Sum-rule bounds on the π polarizability of 2-borylpyridine

2-Borylpyridine, C₅H₆BN, is the planar ring N–C(BH₂)–CH–CH–CH–CH, numbered 1 to 6 in that order, with B7 on C2. The ring atoms lie on a circle in the yz plane, with z pointing from its centre to N1 and numbers increasing from +z towards +y, and outside bonds are radial (120° angles within substituents). It has N1–C2 = 1.36, C2–C3 = 1.41, C3–C4 = 1.40, C4–C5 = 1.39, C5–C6 = 1.41, C6–N1 = 1.32, C2–B7 = 1.55, B–H = 1.19 and C–H = 1.09 Å. Ĥ is the Coulomb Hamiltonian of 6 π electrons (42 more are frozen) in 7 orbitals: π₁² π₂² π₃² of Hartree–Fock (RHF) in cc-pVDZ, and the 4 virtual π combinations closest to the STO-3G space. Its rounded integrals define a finite-basis problem, not the continuum one. Energies are in Eh, with totals counted from E(RHF) = −271.965 Eh. The Fock levels are π₁ −0.538 (26% on N1), π₂ −0.382 (37% on C4), π₃ −0.351 (27% on C2), π₄ 0.139 (46% on B7), π₅ 0.218 (30% on C6), π₆ 0.299 (42% on B7) and π₇ 0.460 (23% on C2). Percentages are uncertified weights of orbitals on atoms and, below, of vectors in excitations i → a of the RHF determinant (only the largest are listed).

ψ is the lowest of 490 ¹A′ states (in Cs). An excited state n, at ω above it, has strength s = |⟨n|Y|ψ⟩|², where Y sums the electrons' coordinates. Bound α_yy = 2Σs/ω, and likewise α_zz, in atomic units, from the sums m_k = Σsωᵏ, which are expectation values in ψ, and a sharp floor under ω. Bounds are rounded outwards. Widths are taken from the printed bounds; other table entries, intermediate steps and diagnostics use unrounded values.

Y takes ψ into 489 excited ¹A′ states, as 29% π₃ → π₄, 23% π₃ → π₅ and 19% π₂ → π₄. The lowest (24% π₂ → π₄) has ω ≥ Δ = 0.232. Both ψ and Δ come from an untimed diagonalization, and are then verified. The sums are m₀ = 5.26629, m₁ = 2.12885, m₂ = 0.905323 and m₃ = 0.415242. Putting every ω at Δ gives Unsöld's α_yy ≤ 2m₀/Δ = 10.533/0.232 ≈ 46. The mean is a₁ = m₁/m₀ = 0.40424, so by convexity α_yy ≥ 10.533/0.40424 ≈ 26.0. With the variance b₁² = m₂/m₀ − a₁² ≈ 0.00850, the worst case is a 2×2 matrix with elements a₁, b₁ and a* that has one level at Δ. That needs a* = 0.232 + 0.00850/(0.40424 − 0.232) ≈ 0.2813, so α_yy ≤ 10.533/(0.40424 − 0.00850/0.2813) ≈ 28.2. From m₃ the true element is a₂ ≈ 0.6968, and 10.533/(0.40424 − 0.00850/0.6968) ≈ 26.86 is a lower bound again. In general the sums through m_2k fix k Lanczos steps, and α_yy = 2m₀/(a₁ − b₁²/(a₂ − b₂²/…)). As the derivatives of 1/ω alternate in sign, this is too low when cut off after a_k (Gauss), and too high when closed by the a* that puts a pole at Δ (Radau):
k | a_k | b_k | a* | α_yy ≥ | ≤ | width/middle
1 | 0.4042 | 0.09218 | 0.2813 | 26.0 | 28.2 | 8.1%
2 | 0.6968 | 0.3142 | 0.4696 | 26.86 | 27.24 | 1.4%
3 | 0.8499 | 0.3719 | 0.5956 | 27.033 | 27.117 | 0.31%
4 | 1.199 | 0.4266 | 0.5338 | 27.066 | 27.084 | 0.066%
5 | 1.175 | 0.5901 | 0.7751 | 27.0729 | 27.0780 | 0.019%

The 5 steps take 0.9 ms. At k = 2, Gauss puts the rounded strengths 4.861 at 0.378 and 0.406 at 0.723, and Radau 0.497 at 0.232, 4.661 at 0.410 and 0.109 at 0.928. The uncertified spectrum's main lines are 1.39 at 0.318 (54% π₃ → π₄), 2.07 at 0.401 (39% π₃ → π₅) and 0.867 at 0.472 (63% π₂ → π₆). Radau's pole at Δ gives 16% of its bound, but the real level only 2.1% of α_yy. The upper side has 42% of the unrounded slack. The oscillator strengths sum to 2m₁ = 4.26, against 6 active electrons.

Z takes ψ into 489 excited ¹A′ states, as 32% π₃ → π₄, 26% π₂ → π₅ and 15% π₃ → π₅. The lowest (24% π₂ → π₄) has ω ≥ Δ = 0.232. Here m₀ = 4.530, so α_zz ≤ 9.060/0.232 ≈ 39.1, and then:
k | a_k | b_k | a* | α_zz ≥ | ≤ | width/middle
1 | 0.4221 | 0.09106 | 0.2756 | 21.4 | 23.2 | 8.1%
2 | 0.6731 | 0.3175 | 0.4856 | 22.10 | 22.41 | 1.4%
3 | 0.8629 | 0.3556 | 0.5671 | 22.247 | 22.312 | 0.29%

By each table's last row, the difference α_yy − α_zz lies in [4.7609, 4.8310], and its sign is settled at k = 1. At a frequency ν < 0.232, 2/ω becomes 1/(ω − ν) + 1/(ω + ν). At k = 5, the ν² coefficient of α_yy lies in [196.6, 197.9], and α_yy(ν) in:
ν | k = 1 | k = 2 | k = 5
0.07 | [26.8, 29.7] | [27.79, 28.35] | [28.076, 28.090]
0.14 | [29.6, 35.9] | [31.0, 32.7] | [31.670, 31.761]
0.21 | [35.6, 79.0] | [38.4, 54.8] | [40.9, 43.5]